Li₃Be¹²⁺ as two crossed pairs: a lower bound from the local energy, built term by term

An electron moves around these fixed nuclei, with positions (x, y, z) in bohr:
  1: charge 4 at (0.149, 0, 0.179)
  2: charge 3 at (−0.051, 0.2, −0.301)
  3: charge 3 at (−0.051, −0.2, −0.301)
  4: charge 3 at (−0.251, 0, 0.179)
E is the ground-state energy. In atomic units, without the constant repulsion between the nuclei, H = −∇²/2 + V, where V is the sum over the nuclei of −(charge)/(distance from the nucleus). Write Δ for ∇².
A variational calculation with many Gaussians gives E ≈ −28.69 (computed). The task is to prove a lower bound without a basis set.

Terms that are alike share a coefficient, and are written as sums:
  Σ is over all the nuclei
  Σ_A is over nucleus 1
  Σ_B is over nuclei 2 and 3
  Σ_C is over nucleus 4
  Σ_K is over the pair (1, 4), 0.40 apart
  Σ_L is over the pair (2, 3), 0.40 apart
  Σ_M is over the pairs (1, 2) and (1, 3), 0.56 apart
  Σ_N is over the pairs (2, 4) and (3, 4), 0.56 apart
  Σ_T is over the triple (1, 2, 3)
  Σ_U is over the triples (1, 2, 4) and (1, 3, 4)
Inside a sum, a, b and d are the electron's distances from the first, second and third nucleus. So |∇a| = 1 and Δa = 2/a, and c = ∇a·∇b is the cosine of the angle between the directions to the two nuclei. Also r² = x² + y² + z².

The local energy of φ = exp(−S) is
  W = Hφ/φ = V + ΔS/2 − |∇S|²/2.
For any state ψ, integration by parts gives ⟨ψ|H − W|ψ⟩ = ∫|∇ψ − ψ∇φ/φ|²/2 ≥ 0, so E ≥ inf W (Barta's inequality). Here S must be finite inside the region. It may have cusps, but no kink across a surface, which would add a delta function to W. W is concave in the coefficients of S, so optimizing them is a convex problem with one constraint for each configuration, and only a few constraints are active. Adding a multiple of f to S changes W at the rate Δf/2 − ∇S·∇f. It can raise the best bound by at most its coefficient times the sum of these rates, weighted by the active constraints' Lagrange multipliers. Limits are for ε → 0⁺. Where W diverges, the constraint is that its leading coefficient is not negative, and the rates are those of that coefficient. The rates use the printed coefficients. Multipliers and optimized values are only computed. The multipliers add up to 1, apart from those where W diverges, and negligible ones are left out. “Proved” means that W ≥ the bound was verified for all configurations by interval arithmetic on boxes, with 1/r as a coordinate far away, and with each pole bounded through its coefficient. Proved bounds are rounded down, and the gaps and their percentages come from the bounds and E as printed.

Start with S = α Σ_A(a) + β Σ_B(a) + γ Σ_C(a), a product of orbitals on all the nuclei. W's poles at the nuclei must not be negative, so α ≥ 4, β ≥ 3 and γ ≥ 3. But far away all the ∇a are parallel, so |∇S|² tends to at least 169, and the best bound is only −169/2. S needs each cusp only near its own nucleus.

Each new term comes from a scan of simple ones, with additive constants sized from the variational calculation. Every candidate in turn is added, with all the coefficients roughly optimized, and one is picked by how close its bound comes to the computed E, with a penalty for a long formula. The other candidates shown are sampled afterwards, favouring those that gain, but leaving out any that beat it or nearly tie. Pairs of the candidates shown are tried too, though some may be skipped. A pair is kept only if it looks clearly better than those tried that include the term picked and have no tiny coefficient. The search also tries dropping a term that it added earlier, or changing any additive constant in it. These tries are reported only when they are adopted.

Round 1. About 320 candidates are tried for a term δf, including these:
  f = (x³ − 3xy²)/(0.03 + r²)², Δf = −36x³/(0.03 + r²)³ + 108xy²/(0.03 + r²)³ + 24r²x³/(0.03 + r²)⁴ − 72r²xy²/(0.03 + r²)⁴.
  f = ln(1.5 Σ_A(exp(−3a)) + Σ_B(exp(−3a)) + Σ_C(exp(−3a))).
  f = Σ_K(ab/(0.3 + a + b)), Δf = Σ_K(2a/(b(0.3 + a + b)) + 2b/(a(0.3 + a + b)) + 2c/(0.3 + a + b) − 2a(2 + c)/(0.3 + a + b)² − 2b(2 + c)/(0.3 + a + b)² + 4ab(1 + c)/(0.3 + a + b)³).
  f = ln(Σ(exp(−4a))), for which, with m for the sum, ∇m = Σ((−4 exp(−4a))∇a), Δm = Σ((16 − 8/a) exp(−4a)) and Δf = Δm/m − |∇m|²/m².
  f = (x³ − 3xy²)/(0.3 + r²)², Δf = −36x³/(0.3 + r²)³ + 108xy²/(0.3 + r²)³ + 24r²x³/(0.3 + r²)⁴ − 72r²xy²/(0.3 + r²)⁴.
With all the coefficients optimized again:
  f | best δ | bound
  (x³ − 3xy²)/(0.03 + r²)² | no gain (meaning under about 1% of what is left to gain)
  ln(1.5 Σ_A(exp(−3a)) + Σ_B(exp(−3a)) + Σ_C(exp(−3a))) | −1.8 | −29.5
  Σ_K(ab/(0.3 + a + b)) | 6.9 | −55.8
  ln(Σ(exp(−4a))) | −1.1 | −30.1
  (x³ − 3xy²)/(0.3 + r²)² | no gain
Keep ln(1.5 Σ_A(exp(−3a)) + Σ_B(exp(−3a)) + Σ_C(exp(−3a))), so that S = α Σ_A(a) + β Σ_B(a) + γ Σ_C(a) + δ ln(1.5 Σ_A(exp(−3a)) + Σ_B(exp(−3a)) + Σ_C(exp(−3a))).
With δ = −1.85, γ = 0.23, β = 0.15 and α = 0.45, E ≥ −29.53 is proved, which leaves a gap of 0.84 to the computed E.
At the optimum, the active constraints are:
  (1) (−0.25, 0, −0.18), 0.31 from nuclei 2 and 3: multiplier 0.48
  (2) (0.264, 0, 0.252), 0.14 from nucleus 1: multiplier 0.36
  (3) (−0.1, 0, −0.05), 0.27 from nucleus 4: multiplier 0.16

Round 2. About 300 candidates are tried for a term ηf, including these:
  f = ln(0.1 Σ_A(exp(−4a)) + Σ_B(exp(−4a)) + Σ_C(exp(−4a))).
  f = Σ_M((a − b)³), Δf = Σ_M(−6a²/b + 30a + 6b²/a − 30b − 12ac + 12bc).
  f = (x³ − 3xy²)/(0.1 + r²)³, Δf = −54x³/(0.1 + r²)⁴ + 162xy²/(0.1 + r²)⁴ + 48r²x³/(0.1 + r²)⁵ − 144r²xy²/(0.1 + r²)⁵.
  f = Σ_K(b/(1 + a)), Δf = Σ_K(2/(b(1 + a)) − 2b/(a(1 + a)²) − 2c/(1 + a)² + 2b/(1 + a)³).
  f = ln(Σ(1/(0.5 + a))), for which, with m for the sum, ∇m = Σ((−1/(0.5 + a)²)∇a), Δm = Σ(2/(0.5 + a)³ − 2/(a(0.5 + a)²)) and Δf = Δm/m − |∇m|²/m².
  f = Σ_T(ln(a + b + d)).
With all the coefficients optimized again:
  f | rates at (1), (2), (3) | weighted sum | best η | bound
  ln(0.1 Σ_A(exp(−4a)) + Σ_B(exp(−4a)) + Σ_C(exp(−4a))) | 0.23, 13, −6.2 | 3.8 | 0.075 | −29.36
  Σ_M((a − b)³) | 1.2, 7.4, 0.23 | 3.3 | 0.025 | −29.43
  (x³ − 3xy²)/(0.1 + r²)³ | 180, −84, 170 | 83 | no gain
  Σ_K(b/(1 + a)) | 1.0, −4.0, 2.5 | −0.56 | −0.17 | −29.42
  ln(Σ(1/(0.5 + a))) | −0.0068, 2.4, −2.3 | 0.49 | 0.90 | −29.13
  Σ_T(ln(a + b + d)) | −0.15, −6.3, 7.8 | −1.1 | −0.064 | −29.45
Keep ln(Σ(1/(0.5 + a))), so that S = α Σ_A(a) + β Σ_B(a) + γ Σ_C(a) + δ ln(1.5 Σ_A(exp(−3a)) + Σ_B(exp(−3a)) + Σ_C(exp(−3a))) + η ln(Σ(1/(0.5 + a))).
With η = 0.9, δ = −2.04, γ = 0.39, β = 0.267 and α = 0.53, E ≥ −29.14 is proved, which leaves a gap of 0.45.
At the optimum, the active constraints are:
  (1) (−0.03, 0.29, 0.17), 0.34 from nucleus 1: multiplier 0.49
  (2) (−0.11, 0, −0.07), 0.29 from nucleus 4: multiplier 0.31
  (3) (0.266, 0, 0.266), 0.15 from nucleus 1: multiplier 0.2
  (4) (ε − 0.051, 0.2, −0.301), on nucleus 2: εW → β − 1.69δ − 0.8η − 3 (to three digits), multiplier 1.1

Round 3. About 290 candidates are tried for a term ζf, including these:
  f = ln(Σ_A(exp(−8a)) + Σ_B(exp(−8a)) + 0.7 Σ_C(exp(−8a))).
  f = ln(Σ(1/(0.2 + a)⁴)), for which, with m for the sum, ∇m = Σ((−4/(0.2 + a)⁵)∇a), Δm = Σ(20/(0.2 + a)⁶ − 8/(a(0.2 + a)⁵)) and Δf = Δm/m − |∇m|²/m².
  f = ln(0.7 Σ_A(exp(−8a)) + Σ_B(exp(−8a)) + Σ_C(exp(−8a))).
  f = Σ_M(a/(a + b)), Δf = Σ_M(2/(a(a + b)) − 2(2 + c)/(a + b)² − 2a/(b(a + b)²) + 4a(1 + c)/(a + b)³).
  f = Σ_K((a − b)³), Δf = Σ_K(−6a²/b + 30a + 6b²/a − 30b − 12ac + 12bc).
  f = Σ_L(ab/(a + b)), Δf = Σ_L(2a/(b(a + b)) + 2b/(a(a + b)) + 2c/(a + b) − 2a(2 + c)/(a + b)² − 2b(2 + c)/(a + b)² + 4ab(1 + c)/(a + b)³).
  f = ln(5 Σ_A(exp(−8a)) + Σ_B(exp(−8a)) + Σ_C(exp(−8a))).
With all the coefficients optimized again:
  f | rates at (1), (2), (3), (4) | weighted sum | best ζ | bound
  ln(Σ_A(exp(−8a)) + Σ_B(exp(−8a)) + 0.7 Σ_C(exp(−8a))) | 22, 6.5, −2.3, −7.5 | 4.1 | 0.025 | −29.08
  ln(Σ(1/(0.2 + a)⁴)) | 23.1, 13.6, 13.3, −19.6 | −3.4 | no gain
  ln(0.7 Σ_A(exp(−8a)) + Σ_B(exp(−8a)) + Σ_C(exp(−8a))) | 22, 6.1, −0.59, −7.5 | 4.3 | 0.026 | −29.06
  Σ_M(a/(a + b)) | −1.2, −3.6, −0.65, −1.8 | −3.8 | −0.0045 | −29.12
  Σ_K((a − b)³) | −0.092, 0.30, 1.6, 0 | 0.37 | 0.049 | −29.12
  Σ_L(ab/(a + b)) | −0.72, 1.1, −2.1, 1.0 | 0.67 | 0.019 | −29.12
  ln(5 Σ_A(exp(−8a)) + Σ_B(exp(−8a)) + Σ_C(exp(−8a))) | 16, 6.5, −4.1, −7.2 | 1.1 | no gain
Keep ln(0.7 Σ_A(exp(−8a)) + Σ_B(exp(−8a)) + Σ_C(exp(−8a))), so that S = α Σ_A(a) + β Σ_B(a) + γ Σ_C(a) + δ ln(1.5 Σ_A(exp(−3a)) + Σ_B(exp(−3a)) + Σ_C(exp(−3a))) + η ln(Σ(1/(0.5 + a))) + ζ ln(0.7 Σ_A(exp(−8a)) + Σ_B(exp(−8a)) + Σ_C(exp(−8a))).
With ζ = 0.03, η = 0.98, δ = −2.24, γ = 0.339, β = 0.216 and α = 0.374, E ≥ −29.08 is proved, which leaves a gap of 0.39.
At the optimum, the active constraints are:
  (1) (−0.16, 0.23, 0.17), 0.25 from nucleus 4: multiplier 0.489
  (2) (0.34, 0, 0.17), 0.19 from nucleus 1: multiplier 0.27
  (3) (−0.07, 0, −0.08), 0.30 from nuclei 2 and 3: multiplier 0.24
  (4) (0.1/ε, 0, 1/ε), far away: multiplier 0.001
  (5) (ε − 0.051, 0.2, −0.301), on nucleus 2: εW → β − 1.69δ − 0.8η − 7.54ζ − 3 (to three digits), multiplier 1.1

Round 4. About 280 candidates are tried for a term κf, including these:
  f = √(0.3 + r²), Δf = 3/√(0.3 + r²) − r²/((0.3 + r²)√(0.3 + r²)).
  f = Σ_N((a − b)²), Δf = Σ_N(12 − 4a/b − 4b/a − 4c).
  f = Σ_L(ab/(0.1 + a + b)), Δf = Σ_L(2a/(b(0.1 + a + b)) + 2b/(a(0.1 + a + b)) + 2c/(0.1 + a + b) − 2a(2 + c)/(0.1 + a + b)² − 2b(2 + c)/(0.1 + a + b)² + 4ab(1 + c)/(0.1 + a + b)³).
  f = Σ_K(ab/(a + b)), Δf = Σ_K(2a/(b(a + b)) + 2b/(a(a + b)) + 2c/(a + b) − 2a(2 + c)/(a + b)² − 2b(2 + c)/(a + b)² + 4ab(1 + c)/(a + b)³).
Two more from the sample are left out, because their weighted sums of rates are unreliable.
With all the coefficients optimized again:
  f | rates at (1), (2), (3), (4), (5) | weighted sum | best κ | bound
  √(0.3 + r²) | −0.12, −1.3, 2.5, −7.6, 0 | 0.18 | 0.26 | −29.02
  Σ_N((a − b)²) | −0.10, 1.9, 6.5, 0, −1.1 | 0.81 | 0.013 | −29.05
  Σ_L(ab/(0.1 + a + b)) | −0.58, −1.4, 1.3, −3.8, 0.80 | 0.53 | no gain
  Σ_K(ab/(a + b)) | −0.46, −0.97, 0.66, −3.8, 0 | −0.33 | no gain
Keep √(0.3 + r²), so that S = α Σ_A(a) + β Σ_B(a) + γ Σ_C(a) + δ ln(1.5 Σ_A(exp(−3a)) + Σ_B(exp(−3a)) + Σ_C(exp(−3a))) + η ln(Σ(1/(0.5 + a))) + ζ ln(0.7 Σ_A(exp(−8a)) + Σ_B(exp(−8a)) + Σ_C(exp(−8a))) + κ√(0.3 + r²).
With κ = 0.3, ζ = 0.03, η = 0.84, δ = −2.23, γ = 0.27, β = 0.137 and α = 0.283, E ≥ −29.04 is proved, which leaves a gap of 0.35.
At the optimum, the active constraints are:
  (1) (−0.21, 0.25, 0.19), 0.25 from nucleus 4: multiplier 0.49
  (2) (−0.08, 0, −0.12), 0.27 from nuclei 2 and 3: multiplier 0.31
  (3) (0.37, 0, 0.16), 0.22 from nucleus 1: multiplier 0.12
  (4) (−0.06, 0.2, −0.43), 0.13 from nucleus 2: multiplier 0.08
  (5) (0.149 + ε, 0, 0.179), on nucleus 1: εW → α − 2.07δ − 0.8η − 7.33ζ − 4 (to three digits), multiplier 0.97

Round 5. About 270 candidates are tried for a term νf, including these:
  f = x/(0.3 + r²), Δf = 8r²x/(0.3 + r²)³ − 10x/(0.3 + r²)².
  f = Σ_N(ln(a + b)), Δf = Σ_N(2/(a(a + b)) + 2/(b(a + b)) − 2(1 + c)/(a + b)²).
  f = Σ_B(1/(0.3 + a²)), Δf = Σ_B(8a²/(0.3 + a²)³ − 6/(0.3 + a²)²).
  f = Σ_K(ab/(0.3 + a + b)).
  f = Σ_M((a − b)⁴), Δf = Σ_M(8(a − b)³/a − 8(a − b)³/b + 24(1 − c)(a − b)²).
With all the coefficients optimized again:
  f | rates at (1), (2), (3), (4), (5) | weighted sum | best ν | bound
  x/(0.3 + r²) | 4.7, 6.1, −11, 0.27, 0 | 2.9 | 0.017 | −28.983
  Σ_N(ln(a + b)) | −8.0, 20, −13, −11, 0 | −0.16 | no gain
  Σ_B(1/(0.3 + a²)) | 15, −35, 19, −7.7, 0 | −1.8 | −0.0066 | −29.015
  Σ_K(ab/(0.3 + a + b)) | −0.51, 0.73, −1.1, −1.9, 0.57 | 0.25 | 0.17 | −28.991
  Σ_M((a − b)⁴) | 0.29, 0.37, 0.95, −3.7, −1.4 | −1.3 | −0.059 | −28.977
Keep Σ_M((a − b)⁴), so that S = α Σ_A(a) + β Σ_B(a) + γ Σ_C(a) + δ ln(1.5 Σ_A(exp(−3a)) + Σ_B(exp(−3a)) + Σ_C(exp(−3a))) + η ln(Σ(1/(0.5 + a))) + ζ ln(0.7 Σ_A(exp(−8a)) + Σ_B(exp(−8a)) + Σ_C(exp(−8a))) + κ√(0.3 + r²) + ν Σ_M((a − b)⁴).
With ν = −0.06, κ = 0.6, ζ = 0.02, η = 0.79, δ = −2.18, γ = 0.21, β = 0.116 and α = 0.19, E ≥ −28.99 is proved, which leaves a gap of 0.30.
At the optimum, the active constraints with the largest multipliers, apart from those where W diverges, are:
  (1) (−0.23, 0.26, 0.23), 0.27 from nucleus 4: multiplier 0.4
  (2) (−0.1, 0, −0.15), 0.26 from nuclei 2 and 3: multiplier 0.3
  (3) (0.25, 0, 0.14), 0.11 from nucleus 1: multiplier 0.18
  (4) (−0.29, 0, −0.28), 0.31 from nuclei 2 and 3: multiplier 0.11

Round 6. About 270 candidates are tried for a term τf, including these:
  f = Σ_U(abd/(a + b + d)²).
  f = Σ_N((a − b)³), Δf = Σ_N(−6a²/b + 30a + 6b²/a − 30b − 12ac + 12bc).
  f = ln(Σ_A(exp(−3a)) + 5 Σ_B(exp(−3a)) + Σ_C(exp(−3a))).
  f = Σ_K(b/(0.3 + a)), Δf = Σ_K(2/(b(0.3 + a)) − 2b/(a(0.3 + a)²) − 2c/(0.3 + a)² + 2b/(0.3 + a)³).
  f = Σ_K(b/(1 + a)).
  f = Σ_A(1/(0.3 + a²)), Δf = Σ_A(8a²/(0.3 + a²)³ − 6/(0.3 + a²)²).
With all the coefficients optimized again:
  f | best τ | bound
  Σ_U(abd/(a + b + d)²) | 0.069 | −28.973
  Σ_N((a − b)³) | −0.0097 | −28.970
  ln(Σ_A(exp(−3a)) + 5 Σ_B(exp(−3a)) + Σ_C(exp(−3a))) | 0.20 | −28.889
  Σ_K(b/(0.3 + a)) | −0.0096 | −28.952
  Σ_K(b/(1 + a)) | −0.041 | −28.957
  Σ_A(1/(0.3 + a²)) | no gain
Keep ln(Σ_A(exp(−3a)) + 5 Σ_B(exp(−3a)) + Σ_C(exp(−3a))), so that S = α Σ_A(a) + β Σ_B(a) + γ Σ_C(a) + δ ln(1.5 Σ_A(exp(−3a)) + Σ_B(exp(−3a)) + Σ_C(exp(−3a))) + η ln(Σ(1/(0.5 + a))) + ζ ln(0.7 Σ_A(exp(−8a)) + Σ_B(exp(−8a)) + Σ_C(exp(−8a))) + κ√(0.3 + r²) + ν Σ_M((a − b)⁴) + τ ln(Σ_A(exp(−3a)) + 5 Σ_B(exp(−3a)) + Σ_C(exp(−3a))).
With τ = 0.2, ν = −0.1, κ = 0.9, ζ = 0.02, η = 0.69, δ = −2.292, γ = 0.131, β = 0.201 and α = 0.017, E ≥ −28.894 is proved, which leaves a gap of 0.20.

In all, S = 0.017 Σ_A(a) + 0.201 Σ_B(a) + 0.131 Σ_C(a) − 2.292 ln(1.5 Σ_A(exp(−3a)) + Σ_B(exp(−3a)) + Σ_C(exp(−3a))) + 0.69 ln(Σ(1/(0.5 + a))) + 0.02 ln(0.7 Σ_A(exp(−8a)) + Σ_B(exp(−8a)) + Σ_C(exp(−8a))) + 0.9√(0.3 + r²) − 0.1 Σ_M((a − b)⁴) + 0.2 ln(Σ_A(exp(−3a)) + 5 Σ_B(exp(−3a)) + Σ_C(exp(−3a)))
gives E ≥ −28.894. The gap is 0.71% of the binding energy, −E.